Casimir bounds for Cr₈ as a pair of butterflies linked at the wing tips

All 8 sites are Cr³⁺ (s = 3/2). H = Σ J Sᵢ·Sⱼ over 12 bonds (model values, cm⁻¹):
J = 20 on 1–2, 5–6
J = 10 on 3–7, 4–8
J = 4 on 1–3, 1–4, 2–3, 2–4, 5–7, 5–8, 6–7, 6–8
Bound E₀, the lowest of its 65,536 energies, by splitting H into solvable pieces.

Bounds are rounded outwards (lower ones down, upper ones up). Gaps come from the printed bounds.

If H is a sum of pieces, E₀ is at least the sum of their lowest eigenvalues. S(A) sums the spins on the sites A, so S(A)² = Σ s(s+1) + 2Σ Sᵢ·Sⱼ. Two such spins of sizes a and b, coupled to c (written a ⊗ b → c), have S(A)·S(B) = [c(c+1) − a(a+1) − b(b+1)]/2. Images are under the 16 symmetries generated by (5 6), (3 4)(7 8), (1 2) and (1 5)(2 6)(3 7)(4 8).

Minimizing each bond, E₀ ≥ −2×20×(3/2)×(3/2 + 1) − 8×4×(3/2)×(3/2 + 1) − 2×10×(3/2)×(3/2 + 1) = −345. That would need S₁·S(2,3,4) = −3×3.75 = −11.25, below its minimum −8.25.

A star is a site with some of its neighbours. A linear program shares the couplings among stars:
  4 S₃·S(1,2,7) ≥ −4×(3/2)×(9/2 + 1) = −33; likewise S₄·S(1,2,8), S₇·S(3,5,6) and S₈·S(4,5,6)
  20 S₁·S₂ ≥ −20×(3/2)×(3/2 + 1) = −75; likewise S₅·S₆
  2 S₃·S₇ ≥ −2×(3/2)×(3/2 + 1) = −7.5; likewise S₄·S₈
Pairs in several pieces get their full J: 2×4 + 2 = 10 on 3–7 (and pairs equivalent by symmetry). So E₀ ≥ −4×33 − 2×75 − 2×7.5 = −297. No weights do better: ⟨Sᵢ·Sⱼ⟩ = −3.75 on 1–2, 3–7, 4–8, 5–6; −2.25 on 1–3, 1–4, 2–3, 2–4, 5–7, 5–8, 6–7, 6–8 obeys all such inequalities at this energy. But it makes S(1,2,3)² = 11.25 + 2×(−3.75 − 2×2.25) = −5.25, below its minimum 0.75.

Adding triangles:
  2 S(1,2,3)² ≥ 2×(1/2)×(3/2) = 1.5; likewise S(1,2,4)², S(5,6,7)² and S(5,6,8)²
  12 S₁·S₂ ≥ −12×(3/2)×(3/2 + 1) = −45; likewise S₅·S₆
  10 S₃·S₇ ≥ −10×(3/2)×(3/2 + 1) = −37.5; likewise S₄·S₈
Pairs in several pieces get their full J: 12 + 2×4 = 20 on 1–2 (and pairs equivalent by symmetry). Subtract the squares' s(s+1) terms, 24×3.75 = 90. So E₀ ≥ 4×1.5 − 2×45 − 2×37.5 − 90 = −249. Bicliques such as S(1,2)·S(3,4) gain nothing.

S(A)², S(B)² and S(A)·S(B) commute, so mixed pieces are solvable too, bonded or not:
  4 S(1,2)·S(3,4) + 10 S(1,2)² is least at 0 ⊗ 3 → 3: 4×0 + 10×0 = 0 [2 images]
  10 S₃·S₇ ≥ −10×(3/2)×(3/2 + 1) = −37.5; likewise S₄·S₈
Subtract the squares' s(s+1) terms, 40×3.75 = 150. So E₀ ≥ −2×37.5 − 150 = −225.

Any state's mean energy bounds E₀ from above. A collinear state with 2, 3, 4, 5 down frustrates 2–3, 2–4, 6–7, 6–8 and gives −2×45 − 2×22.5 − 4×9 + 4×9 = −135. In a coupled state Sᵢ acts as gᵢS(A) (projection theorem), with g = 1 at first. Joining A to B adds the energy K times the product S(A)·S(B), where K = Σ J gᵢgⱼ over the bonds between them:
  S₃ with S₇, 3/2 ⊗ 3/2 → 0: product (0 − 3.75 − 3.75)/2 = −3.75, K = 10, energy −37.5.
  S₅ with S₆, 3/2 ⊗ 3/2 → 0: product (0 − 3.75 − 3.75)/2 = −3.75, K = 20, energy −75.
  S₁ with S₂, 3/2 ⊗ 3/2 → 0: product (0 − 3.75 − 3.75)/2 = −3.75, K = 20, energy −75.
  S₄ with S₈, 3/2 ⊗ 3/2 → 0: product (0 − 3.75 − 3.75)/2 = −3.75, K = 10, energy −37.5.
So E₀ ≤ −2×37.5 − 2×75 = −225, with S = 0.

method | certified E₀ | relative gap to −225.00
12 bonds | ≥ −345.00 | 53%
+ 32 stars | ≥ −297.00 | 32%
+ 4 triangles | ≥ −249.00 | 11%
+ 2 bicliques | ≥ −249.00 | 11%
4 pieces as above | ≥ −225.00 | 0
SDP, ⟨O†O⟩ ≥ 0 for O linear in the spins (7 moments, <0.1 s) | ≥ −237.01 | 5.3%
SDP, O quadratic (67 moments, 0.1 s) | ≥ −225.0001 | <0.001%
collinear | ≤ −135.00 | 40%
coupled | ≤ −225.00 | 0

The bounds meet: E₀ = −225 cm⁻¹ exactly, and the coupled state minimizes every piece of the last split at once.